The ground-state spin of Cr₉ as a ring of 9 with third-neighbour bonds

All 9 sites are Cr³⁺ (s = 3/2). H = Σ J Sᵢ·Sⱼ over 18 bonds (model values, cm⁻¹):
J = 20 on 1–2, 1–9, 2–3, 3–4, 4–5, 5–6, 6–7, 7–8, 8–9
J = 4 on 1–4, 1–7, 2–5, 2–8, 3–6, 3–9, 4–7, 5–8, 6–9
Without diagonalizing, which total spin from 1/2 to 27/2 has the least energy E(S)? M is the total Sᶻ.

Bounds are rounded outwards (lower ones down, upper ones up). Differences and the percentage come from the printed bounds.

Lieb–Mattis fails on the loop 1–4–7–1, with its 3 antiferromagnetic bonds. A best collinear state turns 2, 4, 6, 8 down and frustrates 1–7, 1–9, 2–8, 3–9, for an energy −486 + 2×72 = −342 and |M| = 3/2.

S(A) sums the spins on the sites A, and a ⊗ b → c gives the sizes of two spins and of their sum. In a coupled state Sᵢ acts as gᵢS(A) (projection theorem), with g = 1 at first. Joining A to B adds the energy K times the product S(A)·S(B), where K = Σ J gᵢgⱼ over the bonds between them:
  Align S(1,8) to 3: g = 1/2.
  Align S(2,4) to 3: g = 1/2.
  Align S(5,7) to 3: g = 1/2.
  S(1,8) with S₉, 3 ⊗ 3/2 → 3/2: product (3.75 − 12 − 3.75)/2 = −6, K = 2×20×(1/2) = 20, energy −120; g scales by (12 − 6)/3.75 = 8/5 and −3/5.
  S(2,4) with S₃, 3 ⊗ 3/2 → 3/2: product (3.75 − 12 − 3.75)/2 = −6, K = 2×20×(1/2) = 20, energy −120; g scales by (12 − 6)/3.75 = 8/5 and −3/5.
  S(1,8,9) with S(2,3,4), 3/2 ⊗ 3/2 → 2: product (6 − 3.75 − 3.75)/2 = −0.75, K = 20×(4/5)×(4/5) + 2×4×(4/5)×(4/5) + 4×(−3/5)×(−3/5) = 19.36, energy −14.52; g scales by 1/2 and 1/2.
  S(1,2,3,4,8,9) with S₆, 2 ⊗ 3/2 → 7/2: product (15.75 − 6 − 3.75)/2 = 3, K = 2×4×(−3/10) = −2.4, energy −7.2; g scales by (6 + 3)/15.75 = 4/7 and 3/7.
  S(1,2,3,4,6,8,9) with S(5,7), 7/2 ⊗ 3 → 1/2: product (0.75 − 15.75 − 12)/2 = −13.5, K = 4×4×(8/35)×(1/2) + 2×20×(8/35)×(1/2) + 2×20×(3/7)×(1/2) = 524/35, energy −7074/35.
So min E ≤ −2×120 − 14.52 − 7.2 − 7074/35 < −463.83, with S = 1/2. A matrix-product state certifies E(1/2) ≤ −529.94. Any sector with a lower bound above that is out.

Split H − 48M into solvable pieces and their symmetry images, whose minima add up to a lower bound. M′ is a piece's own M:
  8 S₁·S₂ − 8M′ is least at 3/2 ⊗ 3/2 → 0: 8×(−3.75) − 8×0 = −30; likewise S₁·S₉, S₂·S₃, S₃·S₄, S₄·S₅, S₅·S₆, S₆·S₇, S₇·S₈ and S₈·S₉
  4 S(1,3)·S(2,4) − 8M′ is least at 3 ⊗ 3 → 1: 4×(−11) − 8×1 = −52 [9 images]
Bonds in several pieces get their full J: 8 + 3×4 = 20 on 1–2 (and bonds equivalent by symmetry). The pieces' fields total 6×8 = 48 on every site. The sum is −9×30 − 9×52 = −738, so at M = S, E(S) ≥ −738 + 48S. That reaches −529.94 at S ≈ 4.33, and excludes S ≥ 9/2.

A moment bound minimizes ⟨H⟩ requiring only ⟨O†O⟩ ≥ 0 for spin polynomials O of a given degree (at degree 3, scalars and vectors on connected sites), and that S² acts as S(S+1) in the moments used. Optimality adds two facts about a sector's lowest state: ⟨[H, Sᵢ·Sⱼ×Sₖ]⟩ = 0, and ⟨[O, [H, O]]⟩ ≥ 0 for O = Σ c Sᵢ·Sⱼ. Certified bounds on E(S) (costs are for S = 1/2), with a dash where one wasn't run:
S | multiplets | degree 1 (4 moments, <0.1 s) ≥ | degree 2 (54, <0.1 s) ≥ | + optimality (54, 0.1 s) ≥ | + degree 3 (414, 1 s) ≥ | trial ≤
1/2 | 2400 | −698.06 | −537.99 | −537.10 | −531.20 | −529.94
3/2 | 4269 | −683.13 | −524.13 | −522.50 | −516.01 | −509.96
5/2 | 5256 | −658.25 | −499.33 | – | – | –
7/2 | 5300 | −623.41 | −463.30 | – | – | –
9/2 | 4600 | −578.61 | −415.88 | – | – | –
The spins not listed are already excluded.

Degree 1 removes none; degree 2 removes S = 3/2, 5/2 and 7/2. E(1/2) is enclosed to 1.26 cm⁻¹ (0.24% of 529.94). So the ground state has S = 1/2, and not the collinear 3/2. The lowest level of another spin lies between −516.01 + 529.94 = 13.93 and −509.96 + 531.2 = 21.24 cm⁻¹ higher.

Uncertified, symmetrized ⟨Sᵢ·Sⱼ⟩ at S = 1/2 in the last relaxation (trial state in brackets), for one bond of each symmetry class: −2.73 (−2.72) on 1–2, −1.09 (−1.10) on 1–4.